CO¹³⁺ at a bond length of 0.8, lowest δ state: a moment bootstrap for the energy, and which identities to add

An electron moves around two fixed nuclei on the z axis: A, of charge 8, at z = −0.4, and B, of charge 6, at z = 0.4. Its distances are a from A and b from B. E is the lowest level with angular momentum 2 about the z axis. In atomic units, without the constant Coulomb energy between A and B,
  H = −∇²/2 + V, with V = −8/a − 6/b.
A large variational calculation gives E ≈ −8.85659 (computed), and the continuum for this symmetry starts at 0. The task is to prove a lower bound without a basis set.

Use the prolate spheroidal coordinates λ = 5(a + b)/4 and μ = 5(a − b)/4, and let p = λ² − μ², so that λ ≥ 1, −1 ≤ μ ≤ 1 and V = 5μ/p − 35λ/p. The lowest state is unique and has no nodes beyond those that its symmetry forces, so it is χ times a function of λ and μ, where χ = (x + iy)². As ∇²χ = 0, ∇²(χf) = χΔf, where Δf = ∇²f + 2∇χ·∇f/χ. Then
  |∇λ|² = 25(λ² − 1)/(4p), |∇μ|² = 25(1 − μ²)/(4p), ∇λ·∇μ = 0, Δλ = 75λ/(2p), Δμ = −75μ/(2p).

Let ψ be the lowest state, ⟨X⟩ the mean of X with weight |ψ|², and g = ∇ ln(ψ/χ). For any function f, ⟨f(H − E)⟩ = 0, which after integrating by parts reads
  ⟨f|g|²/2 + f(V − E) − Δf/4⟩ = 0.
For any vector field Y, integrating by parts gives
  ⟨Y·g + div Y/2⟩ = 0,
where div includes the weight |χ|², so that div(h∇v) = ∇h·∇v + hΔv. Here Y and ∇f must stay bounded near the charges, have no jumps, and grow at most like a power, so that no boundary term is left. The bootstrap keeps a few of these identities, forgets that they come from a wave function, and allows any probability distribution of the configuration and of g that satisfies them. The bound is the lowest energy of any allowed distribution. An identity that this distribution already satisfies can't improve it alone. One that it violates may not either, if other distributions tie with it. To prove a bound, add the identities with multipliers, so that f and Y become sums. Completing the square in g gives
  ⟨f(V − E) − Δf/4 + div Y/2 − |Y|²/(2f)⟩ ≤ 0, provided that f ≥ 0.
So if the function in these brackets is nowhere negative with E₀ in place of E, then (E − E₀)⟨f⟩ ≥ 0, and E ≥ E₀. “Proved” means that this was verified rigorously for all configurations by Bernstein subdivision. Proved bounds are rounded down, and the gaps and their percentages come from the bounds and E as printed. Limits are for ε → 0⁺, and a vanishing probability can still add to a mean that is large there. The distributions are rounded, so they meet even the kept identities only to within about 3% of their terms.

Each round scans a list of 19 simple identities for single additions, taking each f with its matching Y. It also looks for groups, by adding all the identities up to some degree and, if they gain, dropping the least useful in turn. It sets aside additions that gain too little, are numerically doubtful, or would bring more than 6 new identities or 17 in all. Of the rest it keeps the one with the largest estimate of ln(old gap/new gap)/(n + 1), even if another has a better bound. Here n is the number of identities added, and the gap is to the computed E. Any other additions shown are picked afterwards, and only if their bounds are worse and don't nearly tie. The tests on the distributions also come afterwards, and play no part in the choice.

Start with (1) and (2):
  (1) f = 1: ⟨|g|²⟩/2 + 5⟨μ/p⟩ − 35⟨λ/p⟩ − E = 0.
  (2) Y = ∇λ: ⟨∇λ·g⟩ + 75⟨λ/p⟩/4 = 0.
With f = 1 and Y = 2.14∇λ, E ≥ −14.4 is proved, which leaves a gap of 5.5 to the computed E.
The allowed distribution with the lowest energy is about this one (computed), which no wave function has:
  probability 1 at λ = 1/ε + 1, μ = 0 (far away, in the midplane), with g = −2.14∇λ
  probability 1.4ε at λ = 1, μ = ε − 1 (at A), with g = −2.14∇λ

Round 1. Some of the candidate identities, tested on this distribution with E = −14.4:
  (3) f = λ: ⟨λ|g|²⟩/2 − 75⟨λ/p⟩/8 − 35⟨λ²/p⟩ + 5⟨λμ/p⟩ − E⟨λ⟩ = 0.
    Here the left side tends to +∞.
  (4) Y = λ∇λ: ⟨λ∇λ·g⟩ + 175⟨λ²/p⟩/8 − 25⟨1/p⟩/8 = 0.
    Here the left side tends to −∞.
  (5) Y = λ∇μ: ⟨λ∇μ·g⟩ − 75⟨λμ/p⟩/4 = 0.
    Here the left side is 0 + 13.1 ≈ 13.1.
  (6) Y = μ∇λ: ⟨μ∇λ·g⟩ + 75⟨λμ/p⟩/4 = 0.
    Here the left side is 0 − 13.1 ≈ −13.1.
  (7) Y = μ∇μ: ⟨μ∇μ·g⟩ + 25⟨1/p⟩/8 − 175⟨μ²/p⟩/8 = 0.
    Here the left side is 0 + 2.2 − 15.3 ≈ −13.1.
  (8) Y = ∇μ: ⟨∇μ·g⟩ − 75⟨μ/p⟩/4 = 0.
    Here the left side is 0 + 13.1 ≈ 13.1.
Adding identities to those kept so far would give (computed):
  (3) and (4): E ≥ −12.7
  (5): E ≥ −12.0
  (6): no gain (meaning under about 1% of what is left to gain)
  (7): E ≥ −9.3
  (8): E ≥ −10.9
Keep (7). With f = 1 and Y = 1.64∇λ − 0.8μ∇μ, E ≥ −9.32 is proved, which leaves a gap of 0.46.
The allowed distribution with the lowest energy is about this one (computed), which no wave function has:
  probability 1 at λ = 2.27, μ = −0.42 (0.74 from A), with g = −1.64∇λ − 0.34∇μ

Round 2. Some of the candidate identities, tested on this distribution with E = −9.32:
  (8) as above.
    Here the left side is −0.35 + 1.58 ≈ 1.23.
  (3) as above.
    Here the left side is 16.1 − 4.3 − 36.2 − 1.0 + 21.2 ≈ −4.2.
  (4) as above.
    Here the left side is −19.4 + 22.7 − 0.6 ≈ 2.7.
  (6) as above.
    Here the left side is 3.59 − 3.59 ≈ 0.00.
  (9) f = μ: ⟨μ|g|²⟩/2 + 75⟨μ/p⟩/8 − 35⟨λμ/p⟩ + 5⟨μ²/p⟩ − E⟨μ⟩ = 0.
    Here the left side is −2.97 − 0.79 + 6.71 + 0.18 − 3.91 ≈ −0.78.
Adding identities to those kept so far would give (computed):
  (8): E ≥ −8.97
  (3) and (4): E ≥ −9.29
  (6): no gain
  (6) and (9): E ≥ −9.07
Keep (8). With f = 1 and Y = 1.58∇λ + (0.3 − 0.425μ)∇μ, E ≥ −8.973 is proved, which leaves a gap of 0.12.
The allowed distribution with the lowest energy is about this one (computed), which no wave function has:
  probability 0.901 at λ = 2.33, μ = −0.26 (0.83 from A), with g = −1.58∇λ − 0.41∇μ
  probability 0.099 at λ = 2.3, μ = 0.963 (0.53 from B), with g = −1.58∇λ + 0.11∇μ

Round 3. Some of the candidate identities, tested on this distribution with E = −8.973:
  (5) as above.
    Here the left side is −0.933 + 0.966 ≈ 0.033.
  (9) as above.
    Here the left side is −0.80 − 0.20 + 1.80 + 0.16 − 1.25 ≈ −0.29.
  (6) as above.
    Here the left side is 0.985 − 0.966 ≈ 0.019.
  (3) as above.
    Here the left side is 15.5 − 4.2 − 36.1 − 0.3 + 20.9 ≈ −4.2.
  (10) Y = μ²∇λ: ⟨μ²∇λ·g⟩ + 75⟨λμ²/p⟩/4 = 0.
    Here the left side is −1.39 + 1.40 ≈ 0.01.
  (4) as above.
    Here the left side is −19.3 + 22.6 − 0.6 ≈ 2.7.
Adding identities to those kept so far would give (computed):
  (5): no gain
  (6) and (9): E ≥ −8.962
  (10): no gain
  (6): no gain
  (3) and (4): E ≥ −8.944
Keep (3) and (4). Leaving one of them out would give, for example (computed):
  (3) alone: no gain
With f = 1 + 0.2365λ and Y = (1.635 + 0.4λ)∇λ + (0.46 − 0.652μ)∇μ, E ≥ −8.946 is proved, which leaves a gap of 0.089.
The allowed distribution with the lowest energy is about this one (computed), which no wave function has:
  probability 0.847 at λ = 2.19, μ = −0.22 (0.79 from A), with g = −1.65∇λ − 0.4∇μ
  probability 0.11 at λ = 2.5, μ = 1 (on the axis, 0.60 from B), with g = −1.66∇λ + 0.12∇μ
  probability 0.043 at λ = 3.5, μ = −1 (on the axis, 1.0 from A), with g = −1.66∇λ − 0.608∇μ
  probability 0.22ε at λ = 1/ε + 1, μ = 0 (far away, in the midplane), with g = −1.69∇λ

Round 4. Some of the candidate identities, tested on this distribution with E = −8.946:
  (11) Y = λμ∇λ: ⟨λμ∇λ·g⟩ + 175⟨λ²μ/p⟩/8 − 25⟨μ/p⟩/8 = 0.
    Here the left side is 2.07 − 2.28 + 0.07 ≈ −0.14.
  (12) f = λ²: ⟨λ²|g|²⟩/2 + 25⟨1/p⟩/8 − 175⟨λ²/p⟩/8 − 35⟨λ³/p⟩ + 5⟨λ²μ/p⟩ − E⟨λ²⟩ = 0.
    Here the left side tends to +∞.
  (13) Y = λ²∇λ: ⟨λ²∇λ·g⟩ + 25⟨λ³/p⟩ − 25⟨λ/p⟩/4 = 0.
    Here the left side tends to −∞.
  (5) as above.
    Here the left side is −0.929 + 0.880 ≈ −0.049.
  (14) f = λμ: ⟨λμ|g|²⟩/2 + 5⟨λμ²/p⟩ − 35⟨λ²μ/p⟩ − E⟨λμ⟩ = 0.
    Here the left side is −1.74 + 0.42 + 3.64 − 2.54 ≈ −0.22.
Adding identities to those kept so far would give (computed):
  (11): no gain
  (12) and (13): E ≥ −8.882
  (5): no gain
  (11) and (14): E ≥ −8.938
Keep (12) and (13). With f = 1 − 0.015λ + 0.003λ² and Y = (1.4317 + 0.06λ − 0.005λ²)∇λ + (0.29 − 0.409μ)∇μ, E ≥ −8.883 is proved, which leaves a gap of 0.026.
The allowed distribution with the lowest energy is about this one (computed), which no wave function has:
  probability 0.539 at λ = 1.9, μ = −0.26 (0.66 from A), with g = −1.56∇λ − 0.4∇μ
  probability 0.27 at λ = 3.44, μ = −0.26 (1.3 from A), with g = −1.6∇λ − 0.4∇μ
  probability 0.17 at λ = 3.45, μ = 0.97 (0.99 from B), with g = −1.6∇λ + 0.11∇μ
  probability 0.021 at λ = 1.9, μ = 1 (on the axis, 0.36 from B), with g = −1.56∇λ + 0.12∇μ

Round 5. Some of the candidate identities, tested on this distribution with E = −8.883:
  (15) Y = μ²∇μ: ⟨μ²∇μ·g⟩ + 25⟨μ/p⟩/4 − 25⟨μ³/p⟩ = 0.
    Here the left side is −0.027 − 0.140 − 0.478 ≈ −0.645.
  (5) as above.
    Here the left side is −0.856 + 0.534 ≈ −0.322.
Adding identities to those kept so far would give (computed):
  (15): E ≥ −8.8696
  (5): no gain
Keep (15). With f = 1 − 0.015λ + 0.003λ² and Y = (1.4298 + 0.06λ − 0.005λ²)∇λ + (0.29 − 0.4μ − 0.036μ²)∇μ, E ≥ −8.8701 is proved, which leaves a gap of 0.014.
The allowed distribution with the lowest energy is about this one (computed), which no wave function has:
  probability 0.31 at λ = 3.46, μ = −0.46 (1.2 from A), with g = −1.6∇λ − 0.47∇μ
  probability 0.29 at λ = 1.92, μ = 0.33 (0.64 from B), with g = −1.55∇λ − 0.16∇μ
  probability 0.26 at λ = 1.88, μ = −0.46 (0.57 from A), with g = −1.55∇λ − 0.475∇μ
  probability 0.14 at λ = 3.42, μ = 0.33 (1.2 from B), with g = −1.6∇λ − 0.16∇μ

Round 6. Some of the candidate identities, tested on this distribution with E = −8.8701:
  (16) f = λ³: ⟨λ³|g|²⟩/2 + 75⟨λ/p⟩/8 − 75⟨λ³/p⟩/2 − 35⟨λ⁴/p⟩ + 5⟨λ³μ/p⟩ − E⟨λ³⟩ = 0.
    Here the left side is 160 + 4 − 100 − 263 − 2 + 197 ≈ −4.
  (17) Y = λ³∇λ: ⟨λ³∇λ·g⟩ + 225⟨λ⁴/p⟩/8 − 75⟨λ²/p⟩/8 = 0.
    Here the left side is −199 + 211 − 10 ≈ 2.
  (11) as above.
    Here the left side is 3.47 − 2.78 + 0.05 ≈ 0.74.
  (18) Y = λ²∇μ: ⟨λ²∇μ·g⟩ − 75⟨λ²μ/p⟩/4 = 0.
    Here the left side is −1.77 + 2.38 ≈ 0.61.
Adding identities to those kept so far would give (computed):
  (16) and (17): E ≥ −8.8656
  (11): no gain
  (18): no gain
Keep (16) and (17). Leaving one of them out would give, for example (computed):
  (16) alone: no gain
With f = 1 + 0.4075λ − 0.1504λ² + 0.01782λ³ and Y = (1.5423 + 0.65λ − 0.24λ² + 0.03λ³)∇λ + (0.3996 − 0.55μ − 0.045μ²)∇μ, E ≥ −8.8659 is proved, which leaves a gap of 0.0093.
The allowed distribution with the lowest energy is about this one (computed), which no wave function has:
  probability 0.377 at λ = 2.03, μ = −0.46 (0.63 from A), with g = −1.57∇λ − 0.474∇μ
  probability 0.32 at λ = 3.33, μ = 0.35 (1.2 from B), with g = −1.6∇λ − 0.15∇μ
  probability 0.17 at λ = 1.66, μ = 0.33 (0.53 from B), with g = −1.56∇λ − 0.16∇μ
  probability 0.12 at λ = 3.37, μ = −0.38 (1.2 from A), with g = −1.6∇λ − 0.45∇μ
  probability 0.013 at λ = 5, μ = −1 (on the axis, 1.6 from A), with g = −1.69∇λ − 0.601∇μ
  probability 0.18ε³ at λ = 1/ε + 1, μ = 0 (far away, in the midplane), with g = −1.68∇λ

Round 7. Some of the candidate identities, tested on this distribution with E = −8.8659:
  (10) as above.
    Here the left side is −1.40 + 1.37 ≈ −0.03.
  (6) as above.
    Here the left side is 0.524 − 0.699 ≈ −0.175.
  (19) f = μ²: ⟨μ²|g|²⟩/2 − 25⟨1/p⟩/8 + 175⟨μ²/p⟩/8 − 35⟨λμ²/p⟩ + 5⟨μ³/p⟩ − E⟨μ²⟩ = 0.
    Here the left side is 1.13 − 0.63 + 0.72 − 2.55 − 0.03 + 1.49 ≈ 0.13.
Adding identities to those kept so far would give (computed):
  (6): no gain
  (10) and (19): E ≥ −8.8635
Keep (10) and (19). Leaving one of them out would give, for example (computed):
  (10) alone: no gain
  (19) alone: no gain
With f = 1 + 0.408λ − 0.1505λ² + 0.0506μ² + 0.01782λ³ and Y = (1.5429 + 0.65λ − 0.24λ² + 0.08μ² + 0.03λ³)∇λ + (0.4007 − 0.5003μ − 0.025μ²)∇μ, E ≥ −8.8638 is proved, which leaves a gap of 0.0072.
One more round was tried, but did not end in a better proved bound.

With 13 identities, the gap is 0.13% of the first one, and 0.081% of the binding energy.